A donor in a parabolic well and a parallel magnetic field

The confinement has ω_x = 0.25, and B = 0.5 lies along z. In effective atomic units and without spin, H = ½(p + A)² + 0.03125x² − 1/r, with A = (0, ½x, 0). Enclose E, the second level with even parity under (x, y) → (−x, −y) and even parity under z → −z, in the 3D continuum.

Bounds, including intermediate ones, are rounded outwards (lower ones down, upper ones up). Gaps and percentages come from the printed numbers.

Expanded, H = H₀ − 1/r with H₀ = ½p² + (5/32)x² + ½x p_y. Its normal modes have Ω⁴ − 0.3125Ω² = 0, or Ω = 0 and 0.5590, and motion along z is free. So its spectrum in the sector starts at E₀ ≈ 0.2795.

Giving 0.095p² to the attraction puts its level n = 2 at −0.125/0.19. Then H₀ − 0.095p² has Ω⁴ − 0.253125Ω² = 0, or Ω = 0 and 0.5031, so it's at least 0.2515. Together, E ≥ −0.4064.

To prove E ≥ ε, show that H − ε has at most one negative eigenvalue. For a share t of the kinetic energy, write H − ε = [t(p² + λ²)/2 − 1/r] + W. The bracket is diagonal in the Sturmians, which are Coulomb functions with the common exponent λ and ⟨1/r⟩ = 1. Its entries are tλn − 1, with n = radial nodes + ℓ + 1, so only the first few are negative. If W ≥ 0, then W ≥ WP(PWP)⁻¹PW for any projector P (Aronszajn), and with P on a few Sturmians that leaves a finite matrix. For one function φ, with w = ⟨s, Wφ⟩ on each Sturmian s, the determinant changes sign, so that one negative eigenvalue is lifted, if ⟨φ, Wφ⟩ + Σw²/(tλn − 1) < 0. Sturmians left out of a table have w = 0.

Take t = 0.19, λ = 2 and ε = −0.13. Then H₀ − 0.095p² has Ω⁴ − 0.253125Ω² = 0, or Ω = 0 and 0.5031, so it's at least 0.25155. That is at least ε + tλ²/2 = 0.25, so W ≥ 0. For the single Sturmian φ with nℓ, m = 2s, 0,
  Wφ = [3.24/r − 1.87 + (5/32)x² + ½x p_y]φ.
The table has each operator's element between s and φ at λ = 1. By scaling, w is their sum with the weights −1.87/2 = −0.935, 0.15625/2³ ≈ 0.019531 and 0.5/2 = 0.25, plus 3.24 for s = φ.
s (nℓ, m) | overlap | x² | x p_y | w | tλn − 1 | w²/(tλn − 1)
1s, 0 | −√2/2 | −3√2/2 | 0 | 0.6197 | −0.62 | −0.6194
2s, 0 | 2 | 7 | 0 | 1.507 | −0.24 | −9.463
3s, 0 | −√6/2 | −4√6 | 0 | 0.9538 | 0.14 | 6.498
3d, 2 | 0 | −15√2/4 | −√2/2 | −0.2804 | 0.14 | 0.5616
3d, 0 | 0 | 5√3/2 | 0 | 0.08457 | 0.14 | 0.05109
3d, −2 | 0 | −15√2/4 | √2/2 | 0.07320 | 0.14 | 0.03827
4s, 0 | 0 | 9√2/2 | 0 | 0.1243 | 0.52 | 0.02971
4d, 2 | 0 | 3√3 | √3/2 | 0.3180 | 0.52 | 0.1945
4d, 0 | 0 | −3√2 | 0 | −0.08286 | 0.52 | 0.013
4d, −2 | 0 | 3√3 | −√3/2 | −0.1150 | 0.52 | 0.02543
5s, 0 | 0 | −√10/2 | 0 | −0.03088 | 0.9 | 0.0011
5d, 2 | 0 | −√42/4 | 0 | −0.03164 | 0.9 | 0.0011
5d, 0 | 0 | √7/2 | 0 | 0.02584 | 0.9 | 7.4e-4
5d, −2 | 0 | −√42/4 | 0 | −0.03164 | 0.9 | 0.0011
The last column and ⟨φ, Wφ⟩ = 1.507 add up to −1.2 < 0. That lifts one of the two negative eigenvalues, so E ≥ −0.13.

Now P takes all Sturmians with n ≤ N. The upper bound is Rayleigh–Ritz's in the same shells, with its own λ, and both are checked in interval arithmetic.
N | functions | λ | t | lower | upper | gap/binding | seconds, given λ
2 | 2 | 1.8 | 0.191 | −0.06 | 0.67 | 3.6 | 0.01
3 | 6 | 1.5 | 0.2 | 0.024 | 0.25 | 1.1 | 0.01
5 | 19 | 1.5 | 0.18 | 0.050 | 0.127 | 0.38 | 0.02
7 | 44 | 1.5 | 0.171 | 0.059 | 0.093 | 0.17 | 0.03
10 | 110 | 1.5 | 0.166 | 0.0677 | 0.0794 | 0.057 | 0.08
14 | 280 | 1.5 | 0.16 | 0.0726 | 0.07536 | 0.013 | 0.2
17 | 489 | 2 | 0.095 | 0.07435 | 0.07496 | 0.0030 | 0.7
With E₀ ≈ 0.279508, the binding energy obeys 0.20454 ≤ E₀ − E ≤ 0.20516, and relative gaps use its lower end. The earlier lower bounds fall short of the best upper one by 235% (shared kinetic energy) and 100% (one-function projection).

Keeping only the lowest angular momenta, at N = 14 and the same λ, with t searched afresh:
max ℓ | its weight in ψ at N = 17 (uncertified) | lower | upper
0 | 0.3613 | none found | 0.540
2 | 0.5305 | 0.047 | 0.160
4 | 0.0851 | 0.059 | 0.102
6 | 0.0174 | 0.0659 | 0.0843
8 | 0.0042 | 0.0697 | 0.0783

The best Ritz function's moments (uncertified) are ⟨1/r⟩ ≈ 0.302, ⟨x²⟩ ≈ 1.78, ⟨y²⟩ ≈ 9.93, ⟨z²⟩ ≈ 5.37 and ⟨L_z⟩ ≈ −0.433.

Other levels, bounded the same way:
sector | level | lower | upper | level − E ≥ | ≤
even m, odd in z | 1 | 0.06440 | 0.06516 | −0.01056 | −0.00919
odd m, even in z | 1 | −0.03020 | −0.03002 | −0.10516 | −0.10437
odd m, odd in z | 1 | 0.1415 | 0.1475 | 0.0665 | 0.0732
even m, even in z | 1 | −0.42556 | −0.42555 | −0.50052 | −0.49990

Varying a factor on the confining frequencies:
factor | E₀ | binding at least | at most
0.7 | 0.2649 | 0.2239 | 0.2260
1 | 0.2795 | 0.20454 | 0.20516
1.4 | 0.3052 | 0.1867 | 0.1911